Weighted Anderson clusters for the spin-(1, ½) Heisenberg zigzag ladder with unequal legs

Each cell n ∈ ℤ has spins aₙ and bₙ of lengths 1 and ½ (ħ = 1), and

H = Σₙ [aₙ·bₙ + bₙ·aₙ₊₁ + 1.5 aₙ·aₙ₊₁ + 0.5 bₙ·bₙ₊₁].

Bound the ground-state energy per cell, e, by sharing each coupling among its copies in a finite cluster, equally and then optimally.

Gaps come from the printed, rounded bounds.

If the translates of K add up to H, then e is at least K's lowest level. All bounds are verified and rounded outwards. On the consecutive sites a₁, b₁, a₂, b₂ (written a₁…b₂), equal shares give

K = (1/2) (a₁·b₁ + a₂·b₂ + b₁·b₂) + b₁·a₂ + (3/2) a₁·a₂.

For total spin 0, with a₁ + b₁ of length ½ or 3/2, the matrix is [[−65/24, −√2/3], [−√2/3, −73/24]]. The sectors of K begin at −3.375 for total spin 0 (2 multiplets), −3.163 for 1 (4), −0.973 for 2 (3) and 2.625 for 3 (1). So e ≥ −3.375.

On a₁…a₃, equal shares give

K = (1/2) (a₁·b₁ + a₂·b₂ + b₁·a₂ + b₂·a₃ + b₁·b₂) + (3/4) (a₁·a₂ + a₂·a₃).

The sectors of K begin at −2.671 for total spin 0 (4 multiplets), −2.728 for 1 (9), −2.074 for 2 (8), −0.082 for 3 (4) and 2.625 for 4 (1). So e ≥ −2.728.

The lowest multiplet has ⟨a₁·b₁⟩ = −0.17 and ⟨a₂·b₂⟩ = −0.05; ⟨b₁·a₂⟩ = −0.05 and ⟨b₂·a₃⟩ = −0.17. To first order, moving part of a positive coupling to a copy with a higher mean raises the level. Optimizing and rounding gives

K = 0.25 a₁·b₁ + 0.75 a₂·b₂ + 0.75 b₁·a₂ + 0.25 b₂·a₃ + 0.75 a₁·a₂ + 0.75 a₂·a₃ + 0.5 b₁·b₂.

The sectors of K begin at −2.088 for total spin 0, −(37 + √33)/16 ≈ −2.672 for 1, −2.625 for 2, −0.375 for 3 and 2.625 for 4. So e ≥ −2.672. This cluster's −2.668 in the table below uses the shares before rounding.

Matrix-product states of bond dimension χ give e ≤ −2.212 (χ = 2), −2.318 (χ = 4), −2.379 (χ = 8), −2.414 (χ = 16) and −2.423 (χ = 32 to 48). For 9 of the 15 clusters tried, picked by their results, the table has the lower bound with equal shares, that level's total spin, and the bound with optimized shares. A gap is the distance to −2.423 as a fraction of |e| ≈ 2.423.

cluster | spins | states | equal shares | total spin | gap | optimized | gap | time
a₁…b₂ | 4 | 36 | −3.375 | 0 | 39% | −3.375 | 39% | 0.01 s
a₁…a₃ | 5 | 108 | −2.728 | 1 | 13% | −2.668 | 10% | 0.02 s
a₁…b₃ | 6 | 216 | −2.836 | ½ | 17% | −2.606 | 7.6% | 0.05 s
a₁…a₄ | 7 | 648 | −2.645 | ½ | 9.2% | −2.566 | 5.9% | 0.07 s
a₁…b₄ | 8 | 1296 | −2.706 | 0 | 12% | −2.557 | 5.5% | 0.2 s
b₁…b₅ | 9 | 2592 | −2.812 | ½ | 16% | −2.547 | 5.1% | 0.3 s
a₁…a₅ | 9 | 3888 | −2.629 | 0 | 8.5% | −2.501 | 3.2% | 0.5 s
a₁…b₅ | 10 | 7776 | −2.658 | ½ | 9.7% | −2.495 | 3.0% | 1 s
b₁…b₆ | 11 | 15552 | −2.750 | 0 | 13% | −2.494 | 2.9% | 3 s

So −2.494 ≤ e ≤ −2.423. The lower bound comes from the row b₁…b₆, by a separate certificate that is not printed. Optimized, a₁…b₃ already beats the −2.629 of nine spins with equal shares. The cluster b₁…b₅, which cuts a₁·b₁, a₁·a₂, b₀·b₁ on the left and b₅·a₆, a₅·a₆, b₅·b₆ on the right, leaves an optimized gap of 0.124, which is 1.6 times the 0.078 of a₁…a₅, which cuts b₀·a₁, a₀·a₁, b₀·b₁ on the left and a₅·b₅, a₅·a₆, b₄·b₅ on the right. On b₁…b₅ optimizing gains 0.265. With the rest kept equal, reweighting aₙ·bₙ and bₙ·aₙ₊₁ alone recovers 76% of the unrounded gain; aₙ·aₙ₊₁ alone, 5%; bₙ·bₙ₊₁ alone, 14% (separate gains need not add up).

On b₁…b₆, the rounded shares below, listed from left to right, prove e ≥ −2.495. This cluster's −2.494 in the table above uses the shares before rounding. At the optimum, some state of the lowest level gives all copies of a term one mean. The means are uncertified.

term | copies' means at equal shares | new shares | common mean at the optimum | trial state
aₙ·bₙ | −0.10, −0.01, −0.20, −0.07, −0.90 | 0.11, 0.34, 0.34, 0.21, 0 | −0.134 | −0.122
bₙ·aₙ₊₁ | −0.90, −0.07, −0.20, −0.01, −0.10 | 0, 0.21, 0.34, 0.34, 0.11 | −0.134 | −0.122
aₙ·aₙ₊₁ | −1.48, −1.31, −1.31, −1.48 | 0.25, 0.5, 0.5, 0.25 | −1.352 | −1.325
bₙ·bₙ₊₁ | 0.002, −0.66, −0.16, −0.66, 0.002 | 0.03, 0.13, 0.18, 0.13, 0.03 | −0.397 | −0.385

Periodic rings have the uncertified energies per cell −2.5405 for 4 cells (below [−2.494, −2.423]), −2.3615 for 5 (above) and −2.4491 for 6 (inside).

With coupling J on bₙ·bₙ₊₁, the cluster a₁…a₃ has these rounded best shares. The upper bounds use χ ≤ 16.

J | equal-share bound | shares of aₙ·bₙ | bₙ·aₙ₊₁ | aₙ·aₙ₊₁ | e ≥ | e ≤
0.25 | −2.67201 | 0.32, 0.68 | 0.68, 0.32 | 0.75, 0.75 | −2.526 | −2.326
0.75 | −2.899 | 0.15, 0.85 | 0.85, 0.15 | 0.75, 0.75 | −2.829 | −2.514
1 | −3.075 | 0.05, 0.95 | 0.95, 0.05 | 0.75, 0.75 | −3.002 | −2.614
1.5 | −3.433 | 0, 1 | 1, 0 | 0.75, 0.75 | −3.375 | −2.820